Cutting a C₂₁H₁₁ radical with one pentagon and five hexagons into fragments: lower bounds in the Hubbard model

The molecule is C₂₁H₁₁, with the SMILES [CH]1c2cccc3cc4c5c(cc6cccc1c6c5c23)C=C4. Its 21 carbons, numbered in that order, have one π orbital each, and the 26 bonds are 1–2–…–19, 20–21, 1–16, 2–19, 6–19, 8–21, 9–18, 10–20 and 12–17. The Hamiltonian is H = −t Σ hᵢⱼ + U Σ nᵢ↑nᵢ↓, where hᵢⱼ = Σσ (c†ᵢσ cⱼσ + h.c.) hops along a bond. Here t = 1 and U = 4, so energies are in units of t.

We bound E₀, the lowest energy of this finite lattice model with 21 π electrons, using interacting pieces of at most six atoms.

Bounds are rounded outwards (lower ones down, upper ones up, after a tiny safety margin that can shift even round values), unless marked “about”. Gaps and percentages come from the printed numbers.

From above, the best determinant found gives −11.564 and a matrix-product state of bond dimension 300 gives E₀ ≤ −14.044, with a hopping energy of −24.0. For a lower bound, put xᵢ = nᵢ − 1 and qᵢ = xᵢ²/2. Since Σxᵢ = 0, the on-site terms equal 4Σqᵢ, and any multiple μΣxᵢ can be subtracted. If H is cut into pieces, E₀ is at least the sum of their lowest eigenvalues, each taken over all electron numbers N and spins S (Anderson's bound).

Start with the stars (an atom and its neighbours). Each term is shared equally among those of the 21 pieces that contain it. Here μ = 0. Like pieces share a row.

piece | how many | N, S | energy ≥
−(1/2)(h₁₂ + h₂₃ + h₂,₁₉) + (4/3)(q₁ + q₃) + q₂ + q₁₉ | 6 | 4, 1 | −1.1152
−(1/2)(h₁₂ + h₁,₁₆) + (4/3)q₁ + q₂ + q₁₆ | 3 | 3, 1/2 | −0.8558
−(1/2)(h₂₃ + h₃₄) + q₂ + (4/3)(q₃ + q₄) | 6 | 3, 1/2 | −0.8247
−(1/2)(h₂,₁₉ + h₆,₁₉ + h₁₈,₁₉) + q₂ + q₆ + q₁₈ + q₁₉ | 4 | 4, 1 | −1.1701
−(1/2)(h₃₄ + h₄₅) + (4/3)(q₃ + q₄ + q₅) | 2 | 3, 1/2 | −0.7932

So E₀ ≥ −6×1.1152 − 3×0.8558 − 6×0.8247 − 4×1.1701 − 2×0.7932 = −20.4736. The pieces' ground states disagree: ⟨h₂₃⟩ is 1.02 in {1, 2, 3, 19} but 1.32 in {2, 3, 4} (the symmetry-averaged trial state has 0.92), and ⟨q₉⟩ is 0.089 in {9, 17, 18, 19} but 0.187 in {8, 9, 10, 18} (the trial state has 0.133). Moving a little of a term to the piece where it contributes the higher energy raises the sum.

The next table tunes the shares, then adds a free-electron piece that spans the whole graph (its minimum is −Σ|one-electron levels|), and then lets overlapping pieces trade terms Sᵢ·Sⱼ, xᵢxⱼ and longer hops that cancel in the sum. Each entry has its own tuned μ.

pieces | how many | atoms in each | equal | tuned | free piece | trades | gap/hopping energy | seconds
bonds | 26 | 2 | −35.16 | −35.09 | −25.27 | −25.27 | 47% | 3.9
stars | 21 | 3–4 | −20.48 | −17.65 | −17.65 | −17.41 | 14% | 5.4
connected triples | 41 | 3 | −23.16 | −21.24 | −20.31 | −20.20 | 26% | 11
pentagons and hexagons | 6 | 5–6 | −18.37 | −18.23 | −18.04 | −17.96 | 16% | 12
connected sets of four | 75 | 4 | −22.89 | −17.34 | −17.34 | −16.70 | 11% | 84
bonds with all their neighbours | 26 | 4–6 | −19.94 | −16.69 | −16.69 | −15.83 | 7.4% | 76

For the bonds with all their neighbours, the three steps remove 55%, 0% and 15% of the equal shares' gap. The stars end above the pentagons and hexagons, although the latter have up to six atoms. Without the free piece, the tuned bonds do worse than simply dropping U, which gives about −29.62.

Here is a whole certificate on the stars, with the shares from the column “tuned” rounded. Here μ = 0. Copies are images under the twofold symmetry of H. A piece's slack is its mean in the symmetry-averaged trial state less its bound.

piece | copies | N, S | energy ≥ | slack
−0.9h₁₂ − 0.7h₂₃ − 0.6h₂,₁₉ + 1.4q₁ + 4.1q₂ + 0.5q₃ − 0.1q₁₉ | 2 | 4, 1 | −1.524 | 0.281
−0.1(h₁₂ + h₁,₁₆) + 1.2q₁ | 1 | tie, 2 to 4 electrons | −0.113 | 0.054
−0.3h₂₃ − 0.4h₃₄ − 0.1q₂ + 2.8q₃ + 0.3q₄ | 2 | 2, 0 or 4, 0 | −0.503 | 0.123
−0.4(h₂,₁₉ + h₆,₁₉) − 0.5h₁₈,₁₉ + 4q₁₉ | 2 | tie, 2 to 6 electrons | −0.812 | 0.212
−0.6(h₃₄ + h₄₅) + 0.7(q₃ + q₅) + 3.4q₄ | 2 | 3, 1/2 | −0.876 | 0.138
−0.4h₄₅ − 0.3h₅₆ + 0.3q₄ + 2.8q₅ − 0.1q₆ | 2 | 2, 0 or 4, 0 | −0.503 | 0.123
−0.7h₅₆ − 0.9h₆₇ − 0.6h₆,₁₉ + 0.5q₅ + 4.1q₆ + 1.4q₇ − 0.1q₁₉ | 2 | 4, 1 | −1.524 | 0.306
−0.1(h₆₇ + h₇₈) + 1.2q₇ | 2 | tie, 2 to 4 electrons | −0.113 | 0.046
−0.9h₇₈ − 0.6(h₈₉ + h₈,₂₁) + 1.4q₇ + 4.1q₈ − 0.1q₉ + 0.1q₂₁ | 2 | 3, 1/2 or 5, 1/2 | −1.472 | 0.271
−0.4(h₈₉ + h₉,₁₀) − 0.5h₉,₁₈ + 4.1q₉ | 1 | tie, 2 to 6 electrons | −0.801 | 0.216
−0.4h₈,₂₁ − 0.5h₂₀,₂₁ − 0.1q₈ + 0.8q₂₀ + 3.1q₂₁ | 2 | 3, 1/2 | −0.629 | 0.114
−0.5(h₉,₁₈ + h₁₇,₁₈ + h₁₈,₁₉) + 0.1q₉ + 0.2(q₁₇ + q₁₉) + 4q₁₈ | 1 | 4, 1 | −0.943 | 0.227

So E₀ ≥ −2×1.524 − 0.113 − 2×0.503 − 2×0.812 − 2×0.876 − 2×0.503 − 2×1.524 − 2×0.113 − 2×1.472 − 0.801 − 2×0.629 − 0.943 = −17.769. The slacks of all copies add up to 3.725, which is this certificate's gap, and 16% of that lies in the piece on {5, 6, 7, 19} and its image. The best entry in the table of all the cuts gives −15.83 ≤ E₀ ≤ −14.044.